The best order of 6 unequal ions in a linear harmonic trap

6 classical particles move on the x axis: 3 of kind A (charge q = 2, trap energy 1.5x²), 2 of kind B (charge q = 3, trap energy 2x²) and 1 of kind C (charge q = 4, trap energy x²). A pair at distance r adds qq′/r. Find the order in the ground state, and enclose its energy E₀.

Bounds, including the cost of other orders, are rounded outwards (lower ones down, upper ones up), and the closest rival's energy down and its slack up. Percentages come from the printed bounds.

Clusters first. Write each trap energy as kx²/2. The k total 19, so Lagrange's identity bounds the trap energy below by Σ_pairs kk′r²/38, and each pair can be minimized alone.
pair | number | energy | best r | minimum
AA | 3 | (9/38)r² + 4/r | 2.036 | 2.9464
AB | 6 | (6/19)r² + 6/r | 2.118 | 4.2495
AC | 3 | (3/19)r² + 8/r | 2.937 | 4.0859
BB | 1 | (8/19)r² + 9/r | 2.203 | 6.1288
BC | 2 | (4/19)r² + 12/r | 3.055 | 5.8928
So E₀ ≥ 64.50. The sum of a triple's three such pair energies has the minimum (certified as below) AAA 9.862 (×1), AAB 12.719 (×6), AAC 11.870 (×3), BAB 16.205 (×3), BAC 15.118 (×6), BBC 19.144 (×1). Each pair lies in 4 triples, and dividing the total by 4 gives E₀ ≥ 70.06. The 15 clusters of 4, divided by 6, give 74.23. The 6 clusters of 5, divided by 4, give 77.61.

In a fixed order each pair energy is convex in x′ − x, so it lies above its tangent at trial positions, a constant force qq′/r². The particles then decouple. With G the net force on one from the others, minimizing kx²/2 − Gx gives E ≥ E_trial − Σ (kx − G)²/(2k) for that whole order. Take BBAAAC at −2.237, −1.027, −0.084, 0.723, 1.594, 3.178. For each later particle, a row gives the distance, the pair energy and the force on that particle.
B₁ | 1.21, 7.438017, 6.1471 | 2.153, 2.786809, 1.2944 | 2.96, 2.027027, 0.6848 | 3.831, 1.566171, 0.4088 | 5.415, 2.216066, 0.4092
B₂ | 0.943, 6.362672, 6.7473 | 1.75, 3.428571, 1.9592 | 2.621, 2.289203, 0.8734 | 4.205, 2.853746, 0.6787
A₃ | 0.807, 4.956629, 6.142 | 1.678, 2.38379, 1.4206 | 3.262, 2.452483, 0.7518
A₄ | 0.871, 4.592423, 5.2726 | 2.455, 3.258656, 1.3274
A₅ | 1.584, 5.050505, 3.1885
particle | G | kx | slack
B₁ | −8.9443 | −8.948 | 1.7×10⁻⁶
B₂ | −4.1115 | −4.108 | 1.5×10⁻⁶
A₃ | −0.2727 | −0.252 | 7.1×10⁻⁵
A₄ | 2.186 | 2.169 | 4.8×10⁻⁵
A₅ | 4.7869 | 4.782 | 4.0×10⁻⁶
C₆ | 6.3556 | 6.356 | 4.0×10⁻⁸
The rows' pair energies sum to 16.03409 + 14.934192 + 9.792902 + 7.851079 + 5.050505, and the trap adds 26.823412. The minimum for BBAAAC is therefore in [80.48605, 80.48618].

trial for BBAAAC | lower | upper | gap/E₀
equal spacing 1.1 from −2.35, matched to the equilibrium | 64 | 84 | 25%
equilibrium rounded to 0.1 | 80.23 | 80.52 | 0.36%
equilibrium rounded to 0.01 | 80.470 | 80.488 | 0.022%
equilibrium rounded to 0.001 | 80.48605 | 80.48618 | 0.00016%
Measured from the final upper bound, the cluster bounds leave 20%, 13%, 7.8% and 3.6%.

The closest rival, BAAABC, taken at −2.231, −1.169, −0.351, 0.45, 1.435, 3.196, has the unbalanced forces −0.005, 0.018, −0.023, 0.0001, 0.01, 0.002, so it can't go below its energy less its slack, 80.4965 − 0.0002 = 80.4963. Certifying all 30 orders (up to reflection) at their equilibria, in interval arithmetic, took 0.04 s. The table has the lowest 14 and the highest two.
rank | order | spacings | E, at least
1 | BBAAAC | 1.21, 0.94, 0.81, 0.87, 1.58 | 80.48616
2 | BAAABC | 1.06, 0.82, 0.80, 0.99, 1.76 | 80.4965
3 | BAABAC | 1.06, 0.82, 0.93, 1.01, 1.60 | 80.5653
4 | BABAAC | 1.07, 0.95, 0.94, 0.88, 1.59 | 80.5664
5 | ABAABC | 1.09, 0.95, 0.81, 0.99, 1.76 | 80.782
6 | ABABAC | 1.09, 0.96, 0.94, 1.01, 1.60 | 80.858
7 | ABBAAC | 1.09, 1.09, 0.94, 0.88, 1.59 | 80.888
8 | AABABC | 0.95, 0.96, 0.94, 0.99, 1.76 | 80.948
9 | AAABBC | 0.95, 0.83, 0.93, 1.13, 1.77 | 81.030
10 | AABBAC | 0.95, 0.96, 1.07, 1.01, 1.60 | 81.054
11 | ACAABB | 1.09, 1.15, 0.81, 0.94, 1.20 | 87.72
12 | ACABAB | 1.09, 1.15, 0.93, 0.94, 1.06 | 87.83
13 | ACBAAB | 1.09, 1.30, 0.92, 0.81, 1.06 | 87.90
14 | ABBACA | 1.08, 1.08, 0.94, 1.16, 1.09 | 88.17
29 | AAACBB | 0.92, 0.81, 0.99, 1.14, 1.18 | 91.86
30 | AABCBA | 0.93, 0.94, 1.15, 1.14, 1.05 | 92.05
The first equilibrium's energy is at most 80.48617. So 80.48616 ≤ E₀ ≤ 80.48617, and the ground state is BBAAAC. Any inequivalent order costs at least 0.010 more, about 0.012% of E₀.